18 bosons on Haldane's sphere at 2l = 10 with V₀, V₂, V₄ and V₆ repulsion

N = 18 bosons share the 11 orbitals of one Landau level on a sphere, a finite shell with l = 5. That is the value 2l = (2/3) N − 2 of the Read–Rezayi ν = 3/2 state. With n_m the number of pairs of angular momentum 2l − m (m even), and Haldane's pseudopotentials V_m as coefficients,
H = n₀ + 0.6 n₂ + 0.4 n₄ + 0.2 n₆.
Bound the ground-state energy E.

After allowing for any numerical error, bounds are rounded outwards (lower ones down, upper ones up), and the certificate's constant down. Gaps come from the printed numbers.

The 6 numbers n_m ≥ 0 sum to 153. Spread evenly over the pair states they give 88.55, the mean energy of all 1.3×10⁷ states. The occupations 80001010008 of the L_z orbitals give E ≤ 77.64. An unrestricted condensate (0.2 s) gives E ≤ 80.22. The best vector in 246,448 occupation states (38 s) gives E ≤ 74.93. Gaps to the best upper bound are given as shares of the 13.62 gained below that mean.

Minimizing ⟨H⟩ over mean n_m, under conditions that every state obeys, bounds E from below. The rank-k density multipole has the square G_k = 18 + 2 Σ R_k(m) n_m ≥ 0, where the 6j symbol in R_k(m) = 11(−1)^m{5 5 10−m; 5 5 k} makes it a polynomial in x = (10 − m)(11 − m)/60 − 1: R₁ = x, R₂ = (60 x² + x − 20)/39.
With G₁ alone, the minimum 70.20 has n₂ = 117 and n₈ = 36, where R₁ ≈ 0.200, −0.900 and G₁ = 0. Dually, with rounded multipliers, every V_m ≥ 0.4909 + 0.5455 R₁, and Σ R_k n_m ≥ −9, so E ≥ 153·0.4909 − 9·0.5455 ≥ 70.19.
With G₁ and G₂ alone, the minimum 70.76 has n₀ ≈ 10.44, n₂ ≈ 100.55 and n₈ ≈ 42.01, where R₂ ≈ 0.577, −0.446, 0.710 and G₁ = G₂ = 0. Dually, again with rounded multipliers, every V_m ≥ 0.4985 + 0.5794 R₁ + 0.0323 R₂, so E ≥ 153·0.4985 − 9·0.6117 ≥ 70.76.
With G₁, …, G₃ alone, the minimum 74.44 has n₀ ≈ 72.98, n₄ = 125/34 and n₈ ≈ 76.35, where R₃ ≈ 0.330, 0.379, −0.451 and G₁ = G₃ = 0.
With G₁, …, G₆ alone, the minimum 74.52 has n₀ ≈ 43.92, n₂ ≈ 33.36, n₄ ≈ 26.46 and n₈ ≈ 49.26, where R₆ ≈ 0.017, 0.348, −0.096, −0.382 and G₁ = G₃ = G₆ = 0.
Each row gives the bound, and the multipole that its minimum violates most, both from unrounded n_m.
conditions | E ≥ | gap | worst multipole | time
G_k, k ≤ 1 | 70.20 | 35% | G₃ = −94 | <1 ms
G_k, k ≤ 2 | 70.76 | 31% | G₃ = −81 | <1 ms
G_k, k ≤ 3 | 74.44 | 3.6% | G₈ = −47 | <1 ms
G_k, k ≤ 4 | 74.44 | 3.6% | G₈ = −47 | <1 ms
G_k, k ≤ 5 | 74.44 | 3.6% | G₈ = −47 | <1 ms
G_k, k ≤ 6 | 74.52 | 3.0% | G₈ = −4.3 | <1 ms
G_k, k ≤ 8 | 74.52 | 3.0% | all ≥ 0 | <1 ms

A rounded certificate for the full linear program subtracts
0.2672 G₁ + 0.0461 G₃ + 0.0017 G₈
from H, leaving the constant −5.67000 and pair energies ≥ 0.52408. So E ≥ 153·0.52408 − 5.67000 ≥ 74.51. The best trial state's excess of 0.42 over that sits, by unrounded values, in G₃ (81%), G₈ (9%) and n₆ (7%), with the other 3% in smaller terms. The unrounded certificate, which isn't printed, proves the stronger 74.52.

In all, 74.52 ≤ E ≤ 74.93, with the lower bound from the unrounded certificate.

The mean n_m at each optimum, and the structure factor from all the unrounded n_m (uncertified):
m | x | spread evenly | linear program | best trial
0 | 0.83 | 48.68 | 41.02 | 30.34
2 | 0.20 | 39.41 | 36.69 | 48.44
4 | −0.30 | 30.14 | 28.73 | 35.38
6 | −0.67 | 20.86 | 0 | 6.81
8 | −0.90 | 11.59 | 46.56 | 32.02
10 | −1.00 | 2.32 | 0 | 0.002
G_k/18 for k = 1, …, 10, linear program: 0, 4.27, 0, 3.62, 2.51, 0.21, 5.49, 0, 2.03, 4.04.
Best trial: 0.00, 1.69, 0.40, 3.15, 2.68, 1.31, 4.84, 1.16, 2.30, 3.24.

Adding ⟨H⟩ ≤ 74.93 and extremizing each quantity proves that every ground state has 19.40 ≤ ⟨n₀⟩ ≤ 51.18, 23.85 ≤ ⟨n₂⟩ ≤ 76.16, 6.93 ≤ ⟨G₇⟩ ≤ 99.31 and G₁ ≤ 1.51. As L(L + 1) = 30 G₁, its angular momentum is L ≤ 6, out of a possible 90.